7 repelling beads joined by 10 springs

Classical beads a to g move in a plane. Each of the springs ab, ad, ae, af, bc, cd, ce, cg, ef, fg has the energy r²/2, and each of the 21 pairs of beads adds 1/r, r being their distance. Springs can cross. Enclose the lowest energy E₀.

Bounds are rounded outwards (lower ones down, upper ones up), the best c down, and energies in other dimensions up. Unless stated otherwise, gaps come from the printed bounds, and shares of the gap are rounded so that they add up.

For any w > 0, 1/r ≥ m(w) − wr²/2 with m = (3/2)w^(1/3), and equality at w = 1/r³. Giving each pair a weight w leaves Σ m(w) plus a quadratic form in the positions, with the matrix Ω = L − L(w), where L is the springs' graph Laplacian and L(w) that of the weights. So Ω ⪰ 0 proves E₀ ≥ Σ m(w).

Equal weights. The degrees are 4, 2, 4, 2, 3, 3, 2, and det(λ − L) = λ(λ − 2)(λ⁵ − 18λ⁴ + 123λ³ − 396λ² + 597λ − 336). Its lowest nonzero root, 1.4957, must cover the eigenvalue 7w of L(w), so w = 0.2136 (rounded down) and E₀ ≥ 18.82.

Paths. There are 10, 11 pairs at graph distances D = 1, 2. Try w = c/D³. By Cauchy–Schwarz a pair's r² is at most D times the sum of r² along a shortest path, so it loads each spring there by c/D², shared equally among such paths. The loads, divided by c, are
af cg: 1 + 3/4 = 1.75
ab ad bc cd ce: 1 + (7/3)/4 = 1.5833
fg: 1 + 2/4 = 1.5
ae: 1 + (4/3)/4 = 1.3333
ef: 1 + 1/4 = 1.25
Loads up to 1 keep Ω ⪰ 0, so c ≈ 0.5714. The unrounded c gives m ≈ 1.2447, 0.6224 and E₀ ≥ 19.29. Testing Ω directly allows c = 0.6849, for 20.49.

Free weights. E is convex in the Gram matrix of the beads, so its minimum in 6 dimensions is easy to find, and its unrounded distances give the best w, here rounded down.
pairs | D | r | w | m | r in 2D
ab ad | 1 | 1.219 | 0.552 | 1.2305 | 0.96–1.44
ae | 1 | 1.070 | 0.816 | 1.4017 | 0.91
af | 1 | 1.286 | 0.47 | 1.1662 | 1.50
bc cd | 1 | 1.228 | 0.539 | 1.2207 | 0.98–1.50
ce | 1 | 1.247 | 0.515 | 1.2023 | 1.42
cg | 1 | 1.296 | 0.459 | 1.1571 | 1.27
ef | 1 | 1.043 | 0.88 | 1.4374 | 0.90
fg | 1 | 1.192 | 0.589 | 1.2574 | 1.10
ac | 2 | 1.269 | 0.489 | 1.1818 | 0.98
ag | 2 | 1.950 | 0.134 | 0.7676 | 2.02
bd | 2 | 1.560 | 0.263 | 0.9610 | 1.25
be de | 2 | 1.765 | 0.181 | 0.8485 | 1.84–2.21
bf df | 2 | 2.094 | 0.108 | 0.7143 | 2.34–2.43
bg dg | 2 | 2.224 | 0.0908 | 0.6742 | 2.11–2.75
cf | 2 | 1.560 | 0.263 | 0.9610 | 1.37
eg | 2 | 1.641 | 0.226 | 0.9137 | 1.86
Ω has the diagonal 0.987, 0.266, 1.196, 0.266, 0.201, 0.582, 0.41, and exact elimination finds only the positive pivots 0.987, 0.06, 0.04, 0.003, 0.003, 0.005. So E₀ ≥ 21.78. Weights of 14 digits (<0.01 s) give 21.79, and with the best of 150 descents in 2D,
21.79 ≤ E₀ ≤ 22.43.

Relative to the upper bound, the gap is 16% with equal weights, 14% with paths, 8.6% with the best c and 2.9% with free weights. The relaxed optimum spans 4 dimensions (numerically), with Σx² = 3.97, 1.73, 1.22, 0.571 along its principal axes. The trial has Σx² = 5.57, 2.80. Of the gap, from unrounded values, 4.4% is the quadratic form Ω, and the tangents lose 95.6%, led by the rows of bc (18.1%), ab (16.7%) and ac (11.6%). The best energies found in 1D (26.10) and in 3D (21.85) obey the same bound.